A four-state model of the spin population of C1 in CH₂CHCHCHCHCHNH, bounded by hand

C₆H₈N is the planar all-trans zigzag CH₂–CH–CH–CH–CH–CH–NH, numbered 1 to 7 in that order. Its chain bonds lie in the yz plane at ±30° to +y, with the even atoms towards +z, and all its angles are 120°, with the zigzag continued by the H on N7. It has C1–C2 = 1.37, C2–C3 = 1.43, C3–C4 = 1.40, C4–C5 = 1.39, C5–C6 = 1.44, C6–N7 = 1.29, C–H = 1.09 and N–H = 1.01 Å. Take the Coulomb Hamiltonian Ĥ of 7 π electrons (44 more are frozen) in 7 orbitals: π₁² π₂² π₃² π₄¹ of Hartree–Fock (ROHF) in cc-pVDZ, and the 3 virtual π combinations closest to the STO-3G space. A is the spin population of C1, n↑ − n↓ on that atom for the largest S_z. Atomic orbitals are the valence STO-3G functions, projected on the active orbitals and Löwdin-orthogonalized.

Keep only the ROHF determinant Φ and the normalized parts π₃ → π₅ of ĤΦ, π₃ → π₄ of AΦ and π₁ → π₇ of ĤΦ. In that order, rounding defines a finite model. With rows separated by semicolons, the energy above Φ's, in 0.01 Eh, is
H = [0, 5, 0, 6; 5, 40, −2, −7; 0, −2, 17, −2; 6, −7, −2, 70],
and A = 0.1738 + 0.01B, with
B = [0, −15, 19, −3; −15, 2, −7, 0; 19, −7, 4, 0; −3, 0, 0, −18].
Enclose ⟨B⟩ in the lowest eigenvector ψ of H, whose eigenvalue is E₀. Bounds are rounded outwards.

The bounds on s² and 2sΔ, and the second proof's energy U, are rounded up before they are used. Widths and the percentage come from the printed numbers.

Without its first row and column, H has Gershgorin discs that start at 40 − 2 − 7 = 31, 17 − 2 − 2 = 13 and 70 − 7 − 2 = 61. By interlacing, its second eigenvalue is at least β = 13. The discs of B give −37 ≤ B ≤ 37. A trial vector with mean energy U and variance σ² is within an angle of ψ whose sine s obeys s² ≤ σ²/(σ² + (β − U)²). If B has mean b and variance Δ² in it, splitting ψ along and across it gives b − 2sΔ − s²(b + 37) ≤ ⟨B⟩ ≤ b + 2sΔ + s²(37 − b).

Φ itself has U = b = 0, σ² = 5² + 6² = 61 and Δ² = 15² + 19² + 3² = 595. So s² ≤ 61/(61 + 13²) ≈ 0.266, 2sΔ ≤ 25.2, and ⟨B⟩ lies in [−36, 36].

First-order perturbation theory gives (1, −5/40, 0/17, −6/70), and 20 times that rounds to v = (20, −2, 0, −2). Then v·v = 408, Hv = (−22, 34, 8, −6) and Bv = (36, −304, 394, −24), so U = −496/408 ≈ −1.21569, σ² = 1740/408 − U² ≈ 2.7868, b = 1376/408 ≈ 3.373 and Δ² = 249524/408 − b² ≈ 600.2. So s² ≤ 2.7868/(2.7868 + 14.216²) ≈ 0.0137, 2sΔ ≤ 5.74, and ⟨B⟩ lies in [−3, 10].

Correcting each entry but the first by its residual over H_ii − U gives (20, −2 − 31.6/41.2, −8/18.2, −2 + 8.4/71.2), and 5 times that rounds to v = (100, −14, −2, −9). Then v·v = 10281, Hv = (−124, 7, 12, 72) and Bv = (199, −1514, 1990, −138), so U = −13170/10281 ≈ −1.281004, σ² = 20753/10281 − U² ≈ 0.37761, b = 38358/10281 ≈ 3.731 and Δ² = 6310941/10281 − b² ≈ 599.9. So s² ≤ 0.37761/(0.37761 + 14.281²) ≈ 0.00185, 2sΔ ≤ 2.11, and ⟨B⟩ lies in [1.5, 6.0].

A second proof needs no gap. If H + λB − L is positive, its mean in ψ gives λ⟨B⟩ ≥ L − E₀ ≥ L − U, with U = −1.281 from the last v. Each L is just under the lowest eigenvalue of H + λB, found numerically, at the best of 12 round λ of each sign. For λ = 0.02 and L = −1.2269 that matrix is [1.2269, 4.7, 0.38, 5.94; 4.7, 41.2669, −2.14, −7; 0.38, −2.14, 18.3069, −2; 5.94, −7, −2, 70.8669]. Eliminating from the last row up, exactly but shown rounded, leaves [0.72901, 5.28673, 0.54764; 5.28673, 40.57546, −2.33755; 0.54764, −2.33755, 18.25046], then [0.71258, 5.35688; 5.35688, 40.27606], and finally 0.71258 − 5.35688²/40.27606 ≈ 0.0001. All pivots are positive, so ⟨B⟩ ≥ (−1.2269 + 1.281)/0.02 = 2.705.

For λ = −0.02 and L = −1.3665 that matrix is [1.3665, 5.3, −0.38, 6.06; 5.3, 41.3265, −1.86, −7; −0.38, −1.86, 18.2865, −2; 6.06, −7, −2, 71.7265]. Eliminating from the last row up, exactly but shown rounded, leaves [0.85451, 5.89141, −0.21102; 5.89141, 40.64335, −2.05519; −0.21102, −2.05519, 18.23073], then [0.85206, 5.86762; 5.86762, 40.41166], and finally 0.85206 − 5.86762²/40.41166 ≈ 0.0001. All pivots are positive, so ⟨B⟩ ≤ (−1.3665 + 1.281)/(−0.02) = 4.275.

The second proof's interval is 2.9 times narrower than the first proof's best. Together they put ⟨B⟩ in [2.705, 4.275], and this model's ⟨A⟩ in [0.20085, 0.21655]. Diagonalization (uncertified) gives E₀ = −1.2867, a second eigenvalue of 16.7 against β = 13, and ⟨B⟩ = 3.488, of whose size the width is 45%. With all ²A″ states of these orbitals, ⟨A⟩ would be 0.294; the bounds cover neither the truncation nor the rounding.